Weighted clusters for a Kitaev-type model in a field on the square-octagon lattice, K = (−1, −1), h = 0.1

Spins 1/2 with Pauli matrices σ = (X, Y, Z) sit on the infinite square-octagon lattice (4.8²). Its 2D cell has eight sites (A1 to A8), and A5(0,1) is A5 shifted by (0,1) cells. Each cell's twelve bonds form two symmetry classes:
class 1, K₁ = −1: x-bonds A1–A8, A2–A5, A3–A4, A6–A7; y-bonds A1–A3, A2–A7, A4–A8, A5–A6 (making squares)
class 2, K₂ = −1: z-bonds A1–A2, A3–A5(0,1), A4–A6(1,1), A7–A8(−1,0) (making dimers)
H = Σ K σᵞᵢσᵞⱼ − h Σ (Xᵢ + Yᵢ + Zᵢ) counts each bond once, with h = 0.1. Here γ is the bond's own axis. Bound the ground-state energy per site, e.

Bounds are rounded outwards (lower ones down, upper ones up), and the levels in the term-by-term sum down. Gaps and percentages come from the printed numbers.

Let k₁, k₂ be the means of ⟨σᵞσᵞ⟩ over each class and m that of ⟨X + Y + Z⟩ over the sites. Then e = −k₁ − 0.5 k₂ − 0.1 m. A symmetry that permutes the bonds' axes permutes X, Y and Z with them, by a rotation that includes time reversal if the permutation is odd. One bond is diagonal in Bell states, with levels 1, 1, −1, −1. X + Y + Z is ±√3. Term by term, e ≥ −(3/2) × 1 − 0.1733 = −1.6733.

Any state bounds e from above. These repeat a unit along the given cell vectors, perhaps with commuting or disjoint gates on top, so that interval arithmetic can evaluate them on the infinite lattice.
optimized unit | repeated by | e ≤
eight unentangled spins | (1,0) (0,1) | −0.6732
eight spins with 12 commuting gates exp(−iθSᶻSᶻ), one a bond, in local axes | (1,0) (0,1) | −0.8363
one 16-site cluster | (1,1) (1,−1) | −0.8582
one 16-site cluster joined by three 4-site gates | (1,0) (0,2) | −0.8702

For Anderson's cluster bound, spread one cell's total couplings, −8 for k₁, −4 for k₂ and −0.8 for m, over the matching terms in a cluster, to make an operator W. Averaged over its symmetry copies, ⟨W⟩ = 8e in the ground state, so e ≥ λ/8 for its lowest eigenvalue λ. The weights can be tuned, and other terms added with weights that cancel over equivalent places, since neither changes that average. These are five of 33 clusters tried with tuned weights, each the best trade-off of bound and simplicity in its size range, except IV, picked as a weaker contrast:
I, A1 with its three neighbours and one further site: A1, A2, A3, A8, A4
II, A1 with its three neighbours and three further sites: A1, A2, A3, A8, A4, A5(0,1), A7(1,0)
III, a class-1 square with its four neighbours: A1, A3, A4, A8, A2, A5(0,1), A7(1,0), A6(1,1)
IV, an octagon: A1, A2, A5, A3(0,−1), A4(0,−1), A6(1,0), A7(1,0), A8
V, A1 with its three neighbours and six further sites: A1, A2, A3, A8, A4, A6(1,1), A5, A7, A5(0,1), A7(1,0)

The table has certified lower bounds on e, with the number of free weights in brackets. The gap is from a row's best bound to the best trial state's energy, relative to that energy's magnitude, 0.8702.
cluster | sites | bonds by class | equal weights | tuned weights | added one- and two-site terms | added three-site terms | gap | seconds
I | 5 | 4+1 | −1.0696 | −0.9977 (4) | −0.9221 (30) | −0.9182 (72) | 5.5% | 0.7
II | 7 | 4+3 | −0.9759 | −0.9571 (6) | −0.9123 (75) | not run | 4.8% | 4
III | 8 | 4+4 | −0.9631 | −0.9539 (1) | −0.9103 (4) | none free | 4.6% | 0.4
IV | 8 | 4+4 | −1.1674 | none free | −1.1003 (3) | none free | 26% | 0.3
V | 10 | 6+4 | −0.9783 | −0.9296 (10) | not run | not run | 6.8% | 9
On III, tuned weights close 9.9% of the gap from −0.9631, added one- and two-site terms 47% and added three-site terms none. The 7 sites of II beat the 8 of IV by 0.188.

Number the sites of V from 1 to 10. Each row's terms share its weight evenly.
for | terms | equal weight | mean in a ground state of that W | tuned weight
k₁ | 1–3, 1–4 | −8/3 | 0.560 | −4.18
k₁ | 2–7, 2–8 | −8/3 | 0.664 | −1.32
k₁ | 3–5, 4–5 | −8/3 | 0.453 | −2.5
k₂ | 1–2 | −1 | 0.310 | −2.25
k₂ | 3–9, 4–10 | −2 | 0.651 | −1.3
k₂ | 5–6 | −1 | 0.747 | −0.45
m | 1 | −0.08 | 1.149 | −0.5
m | 2 | −0.08 | 1.412 | 0
m | 3, 4 | −0.16 | 1.056 | −0.01
m | 5 | −0.08 | 0.998 | −0.24
m | 6 | −0.08 | 1.245 | −0.02
m | 7, 8 | −0.16 | 1.417 | 0
m | 9, 10 | −0.16 | 1.357 | −0.03
Equal weights let k₂ be 0.310 on 1–2 but 0.747 on the equivalent 5–6. Tuning gives these two terms the weights −2.3 and −0.45, and both means become 0.570 in a mixture of the tuned W's lowest states. With these rounded weights, interval Cholesky factorization proves W ≥ −7.4363, so e ≥ −0.9296.

The best lower bound is the table's entry for III with added one- and two-site terms, whose certificate isn't printed. So −0.9103 ≤ e ≤ −0.8702, which is 0.1970 to 0.2371 below the unentangled state's −0.6732. Diagonalizing 16 sites with periods (1,1) (1,−1) gives an uncertified −0.8763.
uncertified mean | optimum of cluster III | best trial state | difference × coefficient in e
k₁ | 0.5385 | 0.4985 | 0.0400
k₂ | 0.5568 | 0.4907 | 0.0331
m | 0.9334 | 1.2642 | −0.0331
The last column adds up to 0.0400, which differs from cluster III's gap of 0.0401 owing to rounding.

Retuning cluster III, without added terms, at other values of h gives these bounds, beside its uncertified means:
h | e ≥ | k₁ | k₂ | m
0.3 | −1.2239 | 0.50 | 0.55 | 1.49
0.5 | −1.5328 | 0.49 | 0.51 | 1.58
0.9 | −2.1829 | 0.46 | 0.47 | 1.65
Used as a trial state at another h, the original ground state has energy e + (−m)(h − 0.1), which can't be below that row's bound. Since e ≤ −0.8702, h = 0.9 gives m ≤ (−2.1829 + 0.8702)/(−0.8) ≤ 1.641.